A conformal image of the disc, of degree 13 and with twofold symmetry

The region is the image of |z| < 1 under f = z + z³/3 + 3z⁵/20 + z⁷/28 + z⁹/36 + z¹¹/44 + z¹³/52. Bound the lowest eigenvalue λ of the continuum −∇² with a hard wall.

Bounds are rounded outwards (lower ones down, upper ones up). Gaps and percentages come from the printed bounds.

Here f′ = 1 + z² + 3z⁴/4 + z⁶/4 + z⁸/4 + z¹⁰/4 + z¹²/4. As (1 − z²)f′ = 1 − z⁴/4 − z⁶/2 − z¹⁴/4 has a positive real part, f is close-to-convex and so one-to-one (Kaplan). Pulled back to the disc, with z = r exp(iθ), the problem is −∇²ψ = λ|f′|²ψ. The area is π(1 + 1/3 + 9/80 + 1/112 + 1/144 + 1/176 + 1/208) ≤ 1.47220π, so with j = 2.4048255…, Faber–Krahn gives λ ≥ j²/1.47220 ≥ 3.928. The trial state 1 − r² gives λ ≤ 1/(1/6 + 1/60 + 3/1120 + 1/8064 + 1/15840 + 1/27456 + 1/43680) ≤ 5.369. The torsion function solves −∇²w₁ = |f′|² term by term:

source | term of w₁ | ∫source×w₁/π
1 | (1 − r²)/4 | 0.151178
r⁴ | (1 − r⁶)/36 | 0.026816
9r⁸/16 | 9(1 − r¹⁰)/1600 | 0.006228
r¹²/16 | (1 − r¹⁴)/3136 | 0.000378
r¹⁶/16 | (1 − r¹⁸)/5184 | 0.000238
r²⁰/16 | (1 − r²²)/7744 | 0.000164
r²⁴/16 | (1 − r²⁶)/10816 | 0.000120
2r² × cos 2θ | (r² − r⁴)/6 × cos 2θ | 0.018865
3r⁶/2 × cos 2θ | (r² − r⁸)/40 × cos 2θ | 0.005870
3r¹⁰/8 × cos 2θ | 3(r² − r¹²)/1120 × cos 2θ | 0.000804
r¹⁴/8 × cos 2θ | (r² − r¹⁶)/2016 × cos 2θ | 0.000169
r¹⁸/8 × cos 2θ | (r² − r²⁰)/3168 × cos 2θ | 0.000117
r²²/8 × cos 2θ | (r² − r²⁴)/4576 × cos 2θ | 0.000085
3r⁴/2 × cos 4θ | 3(r⁴ − r⁶)/40 × cos 4θ | 0.002427
r⁸/2 × cos 4θ | (r⁴ − r¹⁰)/168 × cos 4θ | 0.000442
3r¹²/8 × cos 4θ | (r⁴ − r¹⁴)/480 × cos 4θ | 0.000209
r¹⁶/8 × cos 4θ | (r⁴ − r¹⁸)/2464 × cos 4θ | 0.000048
r²⁰/8 × cos 4θ | (r⁴ − r²²)/3744 × cos 4θ | 0.000035
r⁶/2 × cos 6θ | (r⁶ − r⁸)/56 × cos 6θ | 0.000161
r¹⁰/2 × cos 6θ | (r⁶ − r¹²)/216 × cos 6θ | 0.000103
3r¹⁴/8 × cos 6θ | 3(r⁶ − r¹⁶)/1760 × cos 6θ | 0.000054
r¹⁸/8 × cos 6θ | (r⁶ − r²⁰)/2912 × cos 6θ | 0.000013
r⁸/2 × cos 8θ | (r⁸ − r¹⁰)/72 × cos 8θ | 0.000079
r¹²/2 × cos 8θ | (r⁸ − r¹⁴)/264 × cos 8θ | 0.000055
3r¹⁶/8 × cos 8θ | 3(r⁸ − r¹⁸)/2080 × cos 8θ | 0.000030
r¹⁰/2 × cos 10θ | (r¹⁰ − r¹²)/88 × cos 10θ | 0.000037
r¹⁴/2 × cos 10θ | (r¹⁰ − r¹⁶)/312 × cos 10θ | 0.000027
r¹²/2 × cos 12θ | (r¹² − r¹⁴)/104 × cos 12θ | 0.000013

The last column adds up to m₁ ≤ 0.21477. The disc with the same torsional rigidity πm₁ has a lower level (Kohler-Jobin), so λ ≥ j²/√(8m₁) ≥ 4.4119. Iterate −∇²wₙ₊₁ = |f′|²wₙ exactly, with mₙ = ∫|f′|²wₙ/π and m₀ = area/π. Then wₙ has the energy m₂ₙ₋₁/m₂ₙ, an upper bound, and the variance m₂ₙ₋₂/m₂ₙ − (m₂ₙ₋₁/m₂ₙ)². From below, Payne–Rayner's (∫ψ)² ≥ (4π/λ)∫ψ² gives λ²ⁿ⁺¹ ≥ 4/m₂ₙ, and Temple can use λ₂ ≥ 7.85, twice Faber–Krahn's bound (Krahn–Szegő).

n | m₂ₙ₋₁ | m₂ₙ | variance | Payne–Rayner | Temple | upper | Temple's gap/upper | time so far
1 | 0.2147673 | 0.04149465 | 8.69 | 4.5851 | 1.926 | 5.176 | 63% | 10 ms
2 | 0.008292908 | 0.001669808 | 0.185 | 4.7410 | 4.902 | 4.967 | 1.3% | 60 ms
3 | 0.0003369443 | 6.803812×10⁻⁵ | 0.0171 | 4.8009 | 4.9463 | 4.9523 | 0.12% | 0.2 s

The best mixtures of the first two, three and four iterates put λ in [4.918, 4.957], [4.94965, 4.95051] and [4.950460, 4.950464]. Against the last upper bound, Faber–Krahn is 21% too low, and Kohler-Jobin 11%.